Bounds on the spin states of ions of spin 1/2 and 3/2 joined by a ligand at 105°

The cluster has six orbitals and eight electrons, with model parameters in eV:
- ion A: orbital d₁ at ε = −2; U = 4
- ligand L: orbitals x and y at ε = −6; U = 3, J = 0.6
- ion B: orbitals d₁, d₂ and d₃ at ε = −7.6; U = 4, J = 0.6
Each atom has Σ εᵢnᵢ + U Σ nᵢ↑nᵢ↓, plus Kanamori's (U − 5J/2)nᵢnⱼ − 2J Sᵢ·Sⱼ + J(c†ᵢ↑c†ᵢ↓cⱼ↓cⱼ↑ + h.c.) for each pair of its orbitals. The hopping −t Σσ (c†ᵢσ cⱼσ + h.c.) has t = 0.63 for A(d₁)–L(x); t = −0.63 for B(d₁)–L(x); t = 0.49 for A(d₁)–L(y) and B(d₁)–L(y); t = 0.1 for A(d₁)–B(d₁).

E(S) is this finite model's lowest energy with total spin S, measured from −30.2 eV, the rounded minimum without hopping. Which spin is lowest, and how much of the Hilbert space does a proof need?

Bounds are rounded outwards (lower ones down, upper ones up, after a tiny safety margin that can shift even round values). Unless stated otherwise, differences and percentages come from the printed numbers.

Write n(s) for an atom with n electrons and spin s. The atomic multiplets used below are
- A: 0(0) at 0; 1(1/2) at −2; 2(0) at 0
- L: 2(1) at −10.8; 2(0) at −9.6 and −8.4; 3(1/2) at −12; 4(0) at −12
- B: 2(1) at −13; 3(3/2) at −16.2; 3(1/2) at −14.4; 4(1) at −14.2; 4(0) at −13

Sort the states of spin S into classes by the multiplet on each atom. If a state's parts have lengths xₖ, then ⟨H⟩ ≥ Σ fₖxₖ² − 2Σ τₖₗxₖxₗ, where fₖ is class k's atomic energy and τₖₗ, for l < k, is the norm of the hopping between two classes. So this comparison matrix's lowest eigenvalue bounds E(S) from below. H also conserves the parity of the electron count in each of {A(d₁), L(x), L(y), B(d₁)}, B(d₂) and B(d₃), so each parity sector can have its own matrix, and E(S) is at least the least of their bounds. Numerically a lowest state lies in (even, odd, odd) for S = 1 and 2. There the matrix has 12 classes for S = 1 and four classes for S = 2.

class | A L B | f | τ to earlier rows, S = 1 | τ to earlier rows, S = 2 | x² at the bound, S = 1 | true weight
1 | 1(1/2) 4(0) 3(3/2) | 0 | – | – | 0.645 | 0.798
2 | 1(1/2) 4(0) 3(1/2) | 1.8 | – | no such state | 0.030 | 0.00005
3 | 1(1/2) 3(1/2) 4(1) | 2 | 0.798 to 1, 0.798 to 2 | 0.798 to 1 | 0.173 | 0.097
4 | 2(0) 3(1/2) 3(3/2) | 2 | 0.798 to 1, 0.100 to 3 | 0.798 to 1, 0.100 to 3 | 0.104 | 0.095
5 | 1(1/2) 3(1/2) 4(0) | 3.2 | 0.798 to 2 | no such state | 0.001 | <10⁻⁵
6 | 2(0) 3(1/2) 3(1/2) | 3.8 | 0.798 to 2, 0.100 to 3, 0.100 to 5 | no such state | 0.007 | 0.0002
7 | 0(0) 4(0) 4(1) | 4 | 0.115 to 1, 0.0817 to 2, 1.13 to 3 | no such state | 0.015 | 0.002
8 | 2(0) 2(1) 4(1) | 5.2 | 0.798 to 3, 0.461 to 4, 0.652 to 6 | 0.798 to 3, 0.798 to 4 | 0.008 | 0.002
9 | 2(0) 4(0) 2(1) | 5.2 | 0.115 to 1, 0.0817 to 2, 0.922 to 4, 0.652 to 6 | no such state | 0.006 | 0.001
10 | 2(0) 2(0) 4(1) | 6.4 | 0.798 to 3, 0.652 to 4, 0.461 to 6 | no such state | 0.006 | 0.004
11 | 2(0) 2(1) 4(0) | 6.4 | 0.798 to 5, 0.798 to 6 | no such state | 0.0002 | <10⁻⁵
12 | 2(0) 2(0) 4(1) | 7.6 | 0.798 to 3, 0.652 to 4, 0.461 to 6 | no such state | 0.005 | 0.0003

With their entries unrounded, the matrices' lowest eigenvalues are at least −0.763 and −0.568. Next, keep all states below a cut in f. Alone they give an upper bound. Keeping their coupling to the rest, whose own block is replaced by floors from its comparison matrix, gives a lower bound. For S = 1 the cuts keep 1, 20, 60 and 96 of 105 states. The last row is a verified diagonalization, and the others took 0.2 s in all.

method | E(1) | E(2)
classes by charge alone | ≥ −0.986 | ≥ −0.576
classes by multiplet | ≥ −0.871 | ≥ −0.576
classes by multiplet and parity | ≥ −0.763 | ≥ −0.568
cut at 1 eV | [−0.763, 0.001] | [−0.568, 0.001]
cut at 3 eV | [−0.638, −0.509] | [−0.543, −0.504]
cut at 6 eV | [−0.562, −0.536] | [−0.543, −0.542]
cut at 10 eV | [−0.562, −0.561] | [−0.543, −0.542]
all states | [−0.5613, −0.5612] | [−0.5423, −0.5422]

For S = 1 the multiplet bound in the sector shown misses the last row's upper end by 0.2018 eV, or 36% of |E(1)|, which measures the gain from hopping. Making the true state's couplings between classes all negative accounts for <0.1% of the unrounded slack; that part is interference around loops of classes. The ground state is a triplet, as the same diagonalization puts the spins not shown at or above 0.72 eV, and the quintet is 18.9 to 19.1 meV higher. Given its upper bound, the rows down to the cut at 3 eV already exclude the other spin shown.

With every hopping scaled, the bound by multiplet and parity and a numerical eigenvector give these brackets.

factor | E(1) | E(2) | width/|E(1)|
0.25 | [−0.0417, −0.0398] | [−0.03982, −0.03921] | 4.8%
0.5 | [−0.175, −0.154] | [−0.1557, −0.1512] | 14%
1.5 | [−1.733, −1.125] | [−1.133, −1.076] | 54%
2 | [−2.907, −1.787] | [−1.785, −1.693] | 63%